Electron capture from hydrogen (n = 3) into O⁷⁺ (n = 16)

An electron in ℝ³ has H = −½Δ − 8/r_A − 1/r_B in atomic units, with A and B fixed R apart. In ξ = (r_A+r_B)/R and η = (r_B−r_A)/R, the level 16rσ of OH⁸⁺ has axial angular momentum m = 0, 2 nodes in ξ and 13 nodes in η, and 17tσ has one more in η (the names are those of the united atom). How close do their energies E come for 70 ≤ R ≤ 100?

Bounds are rounded outwards (lower ones down, upper ones up). Percentages and the tables' bounds on the gap come from the printed numbers.

A's n = 16 parabolic state with n₁ = 2, n₂ = 13 has E ≈ −1/8 − 1/R − 33/R² − 942/R³, and B's n = 3 state with n₂ = 0 has E ≈ −1/18 − 8/R + 72/R² − 576/R³. To order 1/R these uncertified curves meet at 7/(5/72) = 101, and with all their terms at 81.4. Their combinations have 13 + 0 = 13 or 14 nodes in η.

With E = −2p²/R², 2r_Ar_B(H−E) is the sum of X = −∂(ξ²−1)∂ + p²(ξ²−1) − 9Rξ on ξ > 1 and Y = −∂(1−η²)∂ + p²(1−η²) − 7Rη on |η| < 1. Both levels use X's third eigenvalue α, with Y's 14th or 15th β. Those never coincide, so 16rσ and 17tσ can't cross. As α + β grows with p and vanishes at a level, the level is above a trial energy exactly when α + β > 0 there. On Laguerre and Legendre series, X and Y are diagonal plus a sum of squares. Dropping the squares beyond a cut gives exact floors under α and β, and zeroing the coefficients beyond it gives ceilings.
At R = 81.08 and p = 21.83, 16rσ has α ≤ −593.42 and β ≤ 593.40, so α + β ≤ −0.02, and 17tσ has α ≥ −593.43 and β ≥ 593.51, so α + β ≥ 0.08. In Y, 476.5(1−η²) − 567.6η crests at η = −0.60 with the value 645.5, 52.1 above 16rσ's β ≈ 593.4, so the electron has to tunnel from B to A.

At 81.08, cuts at N Laguerre and L Legendre terms give:
N | L | 16rσ | 17tσ | apart by at least | time
5 | 32 | [−0.184, −0.144] | [−0.164, −0.140] | overlap | 20 ms
6 | 35 | [−0.1472, −0.1449] | [−0.1455, −0.1441] | overlap | 20 ms
6 | 38 | [−0.14544, −0.14496] | [−0.14529, −0.14490] | overlap | 20 ms
7 | 41 | [−0.145008, −0.144996] | [−0.144956, −0.144944] | 0.00004 | 30 ms
8 | 41 | [−0.1449988, −0.1449972] | [−0.1449472, −0.1449455] | 0.00005 | 30 ms
8 | 45 | [−0.1449977, −0.1449974] | [−0.1449462, −0.1449458] | 0.0000512 | 30 ms

From 70 to 100 the two trade places. The last column has each one's probability (uncertified) of being on B's side of the crest in Y's potential.
R | 16rσ | 17tσ | gap ≤ | on B
70 | [−0.1579, −0.1578] | [−0.1508, −0.1507] | 0.0072 | >0.99, 0.02
80.9 | [−0.14517, −0.14516] | [−0.14504, −0.14503] | 0.00014 | 0.95, 0.05
81.04 | [−0.145030, −0.145029] | [−0.144971, −0.144970] | 6.0×10⁻⁵ | 0.72, 0.28
81.08 | [−0.14499750, −0.14499749] | [−0.14494590, −0.14494589] | 5.17×10⁻⁵ | 0.51, 0.49
81.13 | [−0.144966, −0.144965] | [−0.144908, −0.144907] | 5.9×10⁻⁵ | 0.25, 0.75
81.2 | [−0.144932, −0.144931] | [−0.144844, −0.144843] | 8.9×10⁻⁵ | 0.09, 0.91
100 | [−0.140, −0.139] | [−0.130, −0.129] | 0.011 | <0.01, >0.99

A table says nothing between its rows, but the product RE falls as R grows, by the virial theorem. So on a stretch [x, y] the gap is at least (y × 17tσ's floor at y − x × 16rσ's ceiling at x)/y. For instance,
on [93.1, 100], (93.1×0.141 − 100×0.13)/100 ≥ 0.00127;
on [88.8, 93.1], (88.8×0.1423 − 93.1×0.1343)/93.1 ≥ 0.00142;
on [86.1, 88.8], (86.1×0.1431 − 88.8×0.1378)/88.8 ≥ 0.000948;
on [81.082, 81.097], (81.082×0.144996 − 81.097×0.144934)/81.097 ≥ 3.51×10⁻⁵;
on [81.066, 81.082], (81.066×0.145007 − 81.082×0.144945)/81.082 ≥ 3.33×10⁻⁵;
on [81.049, 81.066], (81.049×0.145021 − 81.066×0.144956)/81.066 ≥ 3.45×10⁻⁵;
on [70.3, 74.3], (70.3×0.1574 − 74.3×0.1482)/74.3 ≥ 0.000726;
on [70, 70.3], (70×0.1578 − 70.3×0.1506)/70.3 ≥ 0.00652.
34 stretches prove a gap of at least 3.00×10⁻⁵, 54 stretches (1.5 s) prove 4.70×10⁻⁵, and 98 stretches (3.0 s) prove 5.07×10⁻⁵. So the least gap is in [5.07×10⁻⁵, 5.17×10⁻⁵], which fixes it to 2.0%; its top end is 0.093% of hydrogen's n = 3 binding energy.

The slopes of the two series differ by 7/R² − 210/R³ − 1098/R⁴ = 0.000645 at R = 81.1. With that, Landau–Zener theory (no bound) gives even odds of capture in one passage at the radial speed π(5.17×10⁻⁵)²/(2 ln 2 × 0.000645) = 9.4×10⁻⁶.